Contact forces on a line: energy bounds for AAABBB with masses 2 : 1

Particles on a continuous line, at zero total momentum, have H = Σpᵢ²/2mᵢ − Σgᵢⱼ δ(xᵢ − xⱼ), with ħ = 1, masses m_A = 2 and m_B = 1, and couplings g_AA = −1, g_AB = 2 and g_BB = 2. Like particles are bosons. Bound the bottom E of the spectrum of AAABBB, and test its stability.

Bounds given as decimals are rounded outwards (lower ones down, upper ones up), and decimal values of ε down. Percentages come from the printed numbers.

Pairs. If the kinetic energy is shared out as Σaᵢⱼpᵢⱼ², with pᵢⱼ conjugate to xᵢ − xⱼ, each attractive pair contributes at least −g²/4a. With μ the reduced mass, the naive a = 1/(10μ) drops the pairs' overall motion, and Hall and Post's a = (mᵢ + mⱼ)/(2μΣm) does not. Their optimized version also mixes spectators' momenta into each pᵢⱼ (particles are numbered alphabetically). Percentages are gaps to the best upper bound, relative to its size.
The attractive pairs AB and BB get a = (3/20, 1/5) and E ≥ 9 × (−20/3) + 3 × (−5) = −75 (204%), or a = (1/4, 2/9) and E ≥ 9 × (−4) + 3 × (−9/2) = −99/2 (100%). With p₁₄ = (p₁ − p₄)/2 − (1/58)(p₂ + p₃) + (1/29)(p₅ + p₆) and p₄₅ = (p₄ − p₅)/2, the shares can be a = (0.3110, 0.3112), rounded down, and E ≥ −38.58 (56%).

Orderings. Cut space into the orderings of the particles, and split each contact's g into shares y and y′ for the two orderings that meet there. In one ordering, give the particles numbers u that step up by y from left to right. Completing the squares |∂ᵢΨ + 2mᵢuᵢΨ|², with Σmu shifted to 0, absorbs those shares and leaves the energy ε = −2[Σmu² − (Σmu)²/Σm], so E ≥ min ε. One choice is y = g/2. Another is Barta's, 2mᵢuᵢ = −∂ᵢ ln ψ for ψ = exp(−Σκᵢⱼ|xᵢ − xⱼ|) with κ = μg, and then ε is ψ's local energy. Mirror images are counted together.
Here κ = −1 (AA), 4/3 (AB) and 1 (BB).
ordering | ε for y = g/2 | 2mu from ψ | its ε
AAABBB | −15 | −2, −4, −6, 2, 4, 6 | −42
AABABB | −283/9 | −2, −4, −2/3, −10/3, 4, 6 | −34
AABBAB | −319/9 | −2, −4, −2/3, 4/3, −2/3, 6 | −218/9
AABBBA | −43 | −2, −4, −2/3, 4/3, 10/3, 2 | −38/3
ABAABB | −184/9 | −2, −10/3, −4/3, −10/3, 4, 6 | −322/9
ABABAB | −52 | −2, −10/3, −4/3, 4/3, −2/3, 6 | −26
ABABBA | −544/9 | −2, −10/3, −4/3, 4/3, 10/3, 2 | −130/9
ABBAAB | −247/9 | −2, −10/3, −4/3, 4/3, −2/3, 6 | −26
BAAABB | −7 | −6, 2/3, −4/3, −10/3, 4, 6 | −142/3
BAABAB | −193/9 | −6, 2/3, −4/3, 4/3, −2/3, 6 | −338/9
Halving is limited by ABABBA, where u = (0, 1, 2, 3, 4, 5) and E ≥ −2[84 − 22²/9] = −544/9 (145%). Barta's choice is limited by BAAABB, and gives E ≥ −142/3 (92%).

Best shares. Maximizing min ε, with y + y′ ≥ g at each contact, is a convex problem, whose solution is rounded here. The last column compares its multipliers with the orderings' probabilities in the best one-term trial state, each rounded so that they add up to 1.
ordering | y | ε | probability
AAABBB | −0.5, −0.5, 1.74, 1, 1 | −26.08 | 0.085 / 0.057
AABABB | −0.5, 0.63, 0.26, 1.83, 1 | −25.88 | 0.098 / 0.077
AABBAB | −0.5, 0.78, 1, 0.17, 2 | −26.04 | 0.103 / 0.102
AABBBA | −0.5, 0.92, 1, 1, 0 | −25.95 | 0.091 / 0.139
ABAABB | −0.33, 1.37, −0.5, 2, 1 | −26.04 | 0.101 / 0.087
ABABAB | −0.3, 1.22, 0.8, 0, 2.11 | −26.02 | 0.110 / 0.116
ABABBA | −0.23, 1.08, 1, 1, −0.11 | −25.96 | 0.102 / 0.157
ABBAAB | −0.17, 1, 1.2, −0.5, 2.23 | −25.97 | 0.106 / 0.116
BAAABB | 2.33, −0.5, −0.5, 2.09, 1 | −25.95 | 0.095 / 0.064
BAABAB | 2.3, −0.5, 1, −0.09, 2.17 | −25.99 | 0.109 / 0.085
So E ≥ −26.08, and with six decimals in y, E ≥ −25.99 (5.2%, 0.1 s).

Upper bounds. The state exp(−Σ c × gap between neighbours) is continuous if each rate c depends only on the two groups that the gap separates, and an ordering then has weight Π1/c, as does its mirror image.
Barta's ψ has c = 2 (A|AABBB), 6 (B|AAABB), 6 (AA|ABBB), 16/3 (AB|AABB), 10 (BB|AAAB), 12 (AAA|BBB) and 20/3 (AAB|ABB), and the weighted mean of its ε gives E ≤ −21.07. Rates (3.9, 5.3, 7.7, 6.8, 9, 11, 8.1) give −24.43, and a sum of six such terms gives −24.71 (2.6 s).

Result. The same method bounds the fragments, whose energies are the break-up thresholds. For the whole cluster, −25.99 ≤ E ≤ −24.71. The thresholds obey E(AABBB) ≥ −19.17, E(AAABB) ≥ −11.92, E(ABBB) + E(AA) ≥ −11.67 and E(AABB) + E(AB) ≥ −9.96, and the rest are no lower than the last, so AAABBB is stable by at least 5.5.